Counting the levels of a spiked oscillator

In the continuum in three dimensions, H = −∇² + V(r) (ħ = 1, mass ½), with V(r) = r² + 1/√r. For E = 20, 15 and 10, limit the number N(ℓ) of levels below E with angular momentum ℓ, and the total Σ(2ℓ + 1)N(ℓ).

Limits and their constants are rounded outwards to the digits shown (lower ones down, upper ones up), before being turned into whole counts. The tables' limits and the percentages come from the printed numbers.

In t = ln r, N(ℓ) counts the levels of −d²/dt² − q below −λ², where λ = ℓ + ½ and q = r²(E − V). At E = 20, q = −r^(3/2) + 20r² − r⁴, which peaks at r ≈ 3.1 and vanishes at 0.00250 and 4.42. As q ≤ 94.43 ≤ 10.5², only ℓ ≤ 9 can count (Hardy). Each nodal interval needs its own share of ∫q₊^p dt, where q₊ = max(q, 0) (Bargmann for p = 1, otherwise Glaser–Martin–Grosse–Thirring):
∫q₊ dt ≈ 93.751, times 1/2, gives N ≤ 46.88/λ
∫q₊² dt ≈ 5910.1, times 3/16, gives N ≤ 1109/λ³
∫q₊⁴ dt ≈ 3.6152×10⁷, times 945/8192, gives N ≤ 4171000/λ⁷
Solvable wells in t, with y ∝ r^b, give both limits. Morse's c + A(2y − y²) has ⌈(√A − √(λ² − c))/|b| − ½⌉ levels. A negative count means none. Interval arithmetic proves:
(a) Aimed at ℓ = 0, y = (r/3.1)² allows q ≥ −0.82 + 94(2y − y²), so N ≥ ⌈4.347 − √(λ² + 0.82)/2⌉.
(b) Aimed at ℓ = 6, y = (r/3.1)² allows q ≤ 6.38 + 89(2y − y²), so N ≤ ⌈4.217 − √(λ² − 6.38)/2⌉ for λ² > 6.38.
(c) Aimed at ℓ = 0, y = (r/3.3)² allows q ≤ 110(2y − y²), so N ≤ ⌈4.745 − λ/2⌉.
The table has the three integral limits that depend on λ, which are to be rounded down, and the lettered ones, which are to be rounded up. Then come the range that all the limits prove, and the true N from a validated node count.
ℓ | p=1 | p=2 | p=4 | (a) | (b) | (c) | proved | N
0 | 93.8 | 8880 | 534000000 | 3.82 | none | 4.50 | 4–5 | 5
1 | 31.3 | 329 | 245000 | 3.47 | none | 3.995 | 4 | 4
2 | 18.8 | 70.98 | 6840 | 3.01 | none | 3.50 | 4 | 4
3 | 13.4 | 25.9 | 649 | 2.53 | 3.01 | 2.995 | 3 | 3
4 | 10.5 | 12.2 | 112 | 2.05 | 2.36 | 2.50 | 3 | 3
5 | 8.53 | 6.67 | 27.4 | 1.55 | 1.78 | 1.995 | 2 | 2
6 | 7.22 | 4.04 | 8.51 | 1.06 | 1.23 | 1.50 | 2 | 2
7 | 6.26 | 2.63 | 3.13 | 0.56 | 0.69 | 0.995 | 1 | 1
8 | 5.52 | 1.81 | 1.31 | 0.07 | 0.16 | 0.50 | 1 | 1
9 | 4.94 | 1.30 | 0.60 | −0.43 | −0.36 | −0.005 | 0 | 0
The total, 165, is bracketed by 4 + 12 + 20 + 21 + 27 + 22 + 26 + 15 + 17 = 164 and 5 + 12 + 20 + 21 + 27 + 22 + 26 + 15 + 17 = 165. For ℓ ≤ 9, Bargmann alone allows 887, and all the integrals 622. Numerically, as λ rises from ½, N drops at λ ≈ 0.64, 2.67, 4.69, 6.70 and 8.71. These have Σλ ≈ 23.41 and Σλ³ ≈ 1084, which are 50% and 98% of their Lieb–Thirring limits, 46.88 and 1109.

At E = 15, q = −r^(3/2) + 15r² − r⁴, which peaks at r ≈ 2.7 and vanishes at 0.00444 and 3.81. As q ≤ 51.77 ≤ 7.5², only ℓ ≤ 6 can count. The integrals are about 51.234, 1772.1 and 3259500, so N ≤ 25.62/λ, 332.3/λ³ and 376100/λ⁷.
(a) Aimed at ℓ = 4, y = (r/2.7)² allows q ≥ −2.25 + 54(2y − y²), so N ≥ ⌈3.174 − √(λ² + 2.25)/2⌉.
(b) Aimed at ℓ = 0, y = (r/2.6)² allows q ≥ −0.08 + 47(2y − y²), so N ≥ ⌈2.927 − √(λ² + 0.08)/2⌉.
(c) Aimed at ℓ = 0, y = (r/2.7)² allows q ≤ 53(2y − y²), so N ≤ ⌈3.141 − λ/2⌉.
ℓ | p=1 | p=2 | p=4 | (a) | (b) | (c) | proved | N
0 | 51.3 | 2660 | 48200000 | 2.38 | 2.63 | 2.90 | 3 | 3
1 | 17.1 | 98.5 | 22100 | 2.11 | 2.16 | 2.40 | 3 | 3
2 | 10.3 | 21.3 | 617 | 1.71 | 1.66 | 1.90 | 2 | 2
3 | 7.32 | 7.76 | 58.5 | 1.27 | 1.17 | 1.40 | 2 | 2
4 | 5.70 | 3.65 | 10.1 | 0.80 | 0.67 | 0.90 | 1 | 1
5 | 4.66 | 1.998 | 2.48 | 0.32 | 0.17 | 0.40 | 1 | 1
6 | 3.95 | 1.22 | 0.77 | −0.17 | −0.33 | −0.10 | 0 | 0
The total is exactly 3 + 9 + 10 + 14 + 9 + 11 = 56.

At E = 10, q = −r^(3/2) + 10r² − r⁴, which peaks at r ≈ 2.2 and vanishes at 0.0100 and 3.07. As q ≤ 21.73 ≤ 5.5², only ℓ ≤ 4 can count. The integrals are about 21.331, 310.06 and 100450, so N ≤ 10.67/λ, 58.14/λ³ and 11590/λ⁷.
(a) Aimed at ℓ = 3, y = (r/2.2)² allows q ≥ −2.54 + 24(2y − y²), so N ≥ ⌈1.949 − √(λ² + 2.54)/2⌉.
(b) Aimed at ℓ = 0, y = (r/2.1)² allows q ≥ −0.13 + 20(2y − y²), so N ≥ ⌈1.736 − √(λ² + 0.13)/2⌉.
(c) Aimed at ℓ = 0, y = (r/2.2)² allows q ≤ 22(2y − y²), so N ≤ ⌈1.846 − λ/2⌉.
ℓ | p=1 | p=2 | p=4 | (a) | (b) | (c) | proved | N
0 | 21.4 | 466 | 1490000 | 1.11 | 1.42 | 1.60 | 2 | 2
1 | 7.12 | 17.3 | 679 | 0.85 | 0.96 | 1.10 | 1–2 | 2
2 | 4.27 | 3.73 | 18.99 | 0.46 | 0.47 | 0.60 | 1 | 1
3 | 3.05 | 1.36 | 1.81 | 0.02 | −0.03 | 0.10 | 1 | 1
4 | 2.38 | 0.64 | 0.32 | −0.44 | −0.53 | −0.40 | 0 | 0
The total, 20, is bracketed by 2 + 3 + 5 + 7 = 17 and 2 + 6 + 5 + 7 = 20.